The best order of 7 unequal ions in a linear harmonic trap

7 classical particles move on the x axis: 5 of kind A (charge q = 1, trap energy 0.5x²), 1 of kind B (charge q = 1, trap energy x²) and 1 of kind C (charge q = 4, trap energy x²). A pair at distance r adds qq′/r. Find the order in the ground state, and enclose its energy E₀.

Bounds, including the cost of other orders, are rounded outwards (lower ones down, upper ones up), and the closest rival's energy down and its slack up. Percentages come from the printed bounds.

Clusters first. Write each trap energy as kx²/2. The k total 9, so Lagrange's identity bounds the trap energy below by Σ_pairs kk′r²/18, and each pair can be minimized alone.
pair | number | energy | best r | minimum
AA | 10 | (1/18)r² + 1/r | 2.08 | 0.7211
AB | 5 | (1/9)r² + 1/r | 1.651 | 0.9086
AC | 5 | (1/9)r² + 4/r | 2.621 | 2.2894
BC | 1 | (2/9)r² + 4/r | 2.08 | 2.8845
So E₀ ≥ 26.08. The sum of a triple's three such pair energies has the minimum (certified as below) AAA 2.414 (×10), ABA 2.657 (×10), AAC 5.718 (×10), ABC 6.251 (×5). Each pair lies in 5 triples, and dividing the total by 5 gives E₀ ≥ 27.82. The 35 clusters of 4, divided by 10, give 29.60. The 21 clusters of 5, divided by 10, give 31.00.

In a fixed order each pair energy is convex in x′ − x, so it lies above its tangent at trial positions, a constant force qq′/r². The particles then decouple. With G the net force on one from the others, minimizing kx²/2 − Gx gives E ≥ E_trial − Σ (kx − G)²/(2k) for that whole order. Take AAAABAC at −2.57, −1.76, −1.07, −0.43, 0.21, 0.91, 2.25. For each later particle, a row gives the distance, the pair energy and the force on that particle.
A₁ | 0.81, 1.23457, 1.5242 | 1.5, 0.66667, 0.4444 | 2.14, 0.46729, 0.2184 | 2.78, 0.35971, 0.1294 | 3.48, 0.28736, 0.0826 | 4.82, 0.82988, 0.1722
A₂ | 0.69, 1.44928, 2.1004 | 1.33, 0.75188, 0.5653 | 1.97, 0.50761, 0.2577 | 2.67, 0.37453, 0.1403 | 4.01, 0.99751, 0.2488
A₃ | 0.64, 1.5625, 2.4414 | 1.28, 0.78125, 0.6104 | 1.98, 0.50505, 0.2551 | 3.32, 1.20482, 0.3629
A₄ | 0.64, 1.5625, 2.4414 | 1.34, 0.74627, 0.5569 | 2.68, 1.49254, 0.5569
B₅ | 0.7, 1.42857, 2.0408 | 2.04, 1.96078, 0.9612
A₆ | 1.34, 2.98507, 2.2277
particle | G | kx | slack
A₁ | −2.5712 | −2.57 | 7.2×10⁻⁷
A₂ | −1.7883 | −1.76 | 0.00040
A₃ | −1.125 | −1.07 | 0.0015
A₄ | −0.3301 | −0.43 | 0.0050
B₅ | 0.4369 | 0.42 | 7.1×10⁻⁵
A₆ | 0.848 | 0.91 | 0.0019
C₇ | 4.5297 | 4.5 | 0.00022
The rows' pair energies sum to 3.84548 + 4.08081 + 4.05362 + 3.80131 + 3.38935 + 2.98507, and the trap adds 11.03680. The minimum for AAAABAC is therefore in [33.1833, 33.1925].

trial for AAAABAC | lower | upper | gap/E₀
equal spacing 0.8 from −2.8, matched to the equilibrium | 12 | 35 | 69%
equilibrium rounded to 0.1 | 32.76 | 33.23 | 1.4%
equilibrium rounded to 0.01 | 33.1833 | 33.1925 | 0.028%
equilibrium rounded to 0.001 | 33.191839 | 33.191899 | 0.00018%
Measured from the final upper bound, the cluster bounds leave 21%, 16%, 11% and 6.6%.

The closest rival, AAABAAC, taken at −2.52, −1.7, −1, −0.33, 0.3, 0.98, 2.31, has the unbalanced forces 0.013, −0.024, 0.034, −0.047, 0.034, −0.02, −0.009, so it can't go below its energy less its slack, 33.2312 − 0.0024 = 33.2288. Certifying all 21 orders (up to reflection) at their equilibria, in interval arithmetic, took 0.04 s. The table has the lowest 14 and the highest two.
rank | order | spacings | E, at least
1 | AAAABAC | 0.81, 0.69, 0.65, 0.64, 0.69, 1.35 | 33.191895
2 | AAABAAC | 0.82, 0.70, 0.67, 0.63, 0.68, 1.33 | 33.2311
3 | AAAAABC | 0.80, 0.68, 0.64, 0.63, 0.64, 1.40 | 33.528
4 | AABAAAC | 0.83, 0.74, 0.61, 0.63, 0.67, 1.32 | 33.624
5 | ABAAAAC | 0.89, 0.61, 0.61, 0.62, 0.67, 1.31 | 34.41
6 | AAAABCA | 0.81, 0.69, 0.65, 0.66, 1.21, 1.31 | 34.41
7 | AAABACA | 0.82, 0.70, 0.67, 0.65, 1.18, 1.30 | 34.46
8 | AABAACA | 0.83, 0.74, 0.61, 0.64, 1.17, 1.29 | 34.88
9 | AAABCAA | 0.82, 0.71, 0.69, 1.11, 1.16, 0.83 | 35.14
10 | AABACAA | 0.83, 0.74, 0.63, 1.10, 1.15, 0.82 | 35.58
11 | ABAAACA | 0.89, 0.61, 0.62, 0.64, 1.17, 1.29 | 35.68
12 | BAAAAAC | 0.62, 0.62, 0.61, 0.62, 0.66, 1.31 | 35.71
13 | AAACBAA | 0.80, 0.71, 1.11, 1.06, 0.77, 0.84 | 35.81
14 | AACAABA | 0.82, 1.15, 1.10, 0.63, 0.61, 0.89 | 36.41
20 | AAAACAB | 0.79, 0.68, 0.65, 1.08, 1.06, 0.63 | 37.92
21 | AAACAAB | 0.80, 0.70, 1.09, 1.06, 0.64, 0.62 | 38.05
The first equilibrium's energy is at most 33.191896. So 33.191895 ≤ E₀ ≤ 33.191896, and the ground state is AAAABAC. Any inequivalent order costs at least 0.039 more, about 0.12% of E₀.